An electron in an orthorhombic nanocrystal with 10 facets

In nm, the crystal is cut out by z ≤ 2, x + y ≤ 7 and x + z ≤ 6, with their images under all sign changes. Bound the lowest eigenvalue λ of the continuum −∇² with hard walls, and the confinement energy 38.1λ/m meV for an effective mass of m = 0.067 electron masses.

Bounds are rounded outwards (lower ones down, upper ones up). Gaps, percentages and energies in meV come from the printed bounds.

facet | copies | corners | area | distance from (0, 0, 0) | copies×area/distance
z = 2 | 2 | (−4, −3, 2), (0, −7, 2), (4, −3, 2), (4, 3, 2), (0, 7, 2), (−4, 3, 2) | 80 | 2 | 80
x + y = 7 | 4 | (4, 3, −2), (0, 7, −2), (0, 7, 2), (4, 3, 2), (6, 1, 0) | 20√2 | 7√2/2 | 160/7
x + z = 6 | 4 | (6, −1, 0), (6, 1, 0), (4, 3, 2), (4, −3, 2) | 8√2 | 3√2 | 32/3

The volume is 320/3 + 560/3 + 64 = 1072/3, and a ball of that volume has a lower level (Faber–Krahn), so λ ≥ 0.5093. A trial state that is constant on scaled copies of the surface gives λ ≤ π²Σ(area/distance)/(3×volume) ≈ π²×113.52/(3×357.33), at most 1.046.

The section at height z or −z has the area S = 96 − 4z − 2z² for 0 ≤ z ≤ 2. By Faber–Krahn in the plane it costs at least V = (2.4048255…)²π/S, so the lowest level of −f″ + Vf is a lower bound. With each slab's least V, integrate −f″ + Vf = 0.811f downwards from f(2) = 0:

down to z | largest S | V ≥ | −f′/f
1.9 | 81.18 | 0.223 | 9.98
1.8 | 82.32 | 0.220 | 4.96
1.7 | 83.42 | 0.217 | 3.27
1.6 | 84.48 | 0.215 | 2.42
1.5 | 85.50 | 0.212 | 1.90
1.4 | 86.48 | 0.210 | 1.55
1.3 | 87.42 | 0.207 | 1.29
1.2 | 88.32 | 0.205 | 1.09
1.1 | 89.18 | 0.203 | 0.924
1 | 90.00 | 0.201 | 0.790
0.9 | 90.78 | 0.200 | 0.675
0.8 | 91.52 | 0.198 | 0.575
0.7 | 92.22 | 0.197 | 0.485
0.6 | 92.88 | 0.195 | 0.404
0.5 | 93.50 | 0.194 | 0.329
0.4 | 94.08 | 0.193 | 0.258
0.3 | 94.62 | 0.192 | 0.191
0.2 | 95.12 | 0.191 | 0.127
0.1 | 95.58 | 0.190 | 0.064
0 | 96.00 | 0.189 | 0.0013

With no node and f still growing at the middle, λ ≥ 0.811. Among states even under x → −x, y → −y and z → −z, Liu's Crouzeix–Raviart bound (10806 faces) puts the first two levels above 0.770 and 1.3. Given the second, Lehmann–Goerisch turns each Ritz upper bound into a lower one, here with polynomials on 69 tetrahedra:

degree | functions | lower | upper | gap/upper | time
2 | 95 | 0.816 | 0.837 | 2.5% | 10 ms
3 | 315 | 0.82850 | 0.82924 | 0.089% | 30 ms
4 | 742 | 0.82889 | 0.82903 | 0.017% | 80 ms
6 | 2493 | 0.828971 | 0.828990 | 0.0023% | 0.4 s

With 0.828971 ≤ λ ≤ 0.828990, the energy is 471.399 to 471.411 meV, of which Faber–Krahn proves 61% and the slices 98%. The lowest level that is odd under x → −x lies in [1.18113, 1.18183], by the same method, so it is 200.24 to 200.66 meV higher. The lowest level that is odd under y → −y lies in [1.12142, 1.12154], by the same method, so it is 166.29 to 166.38 meV higher. The lowest level that is odd under z → −z lies in [2.6844, 2.6875], by the same method, so it is 1055.0 to 1056.9 meV higher.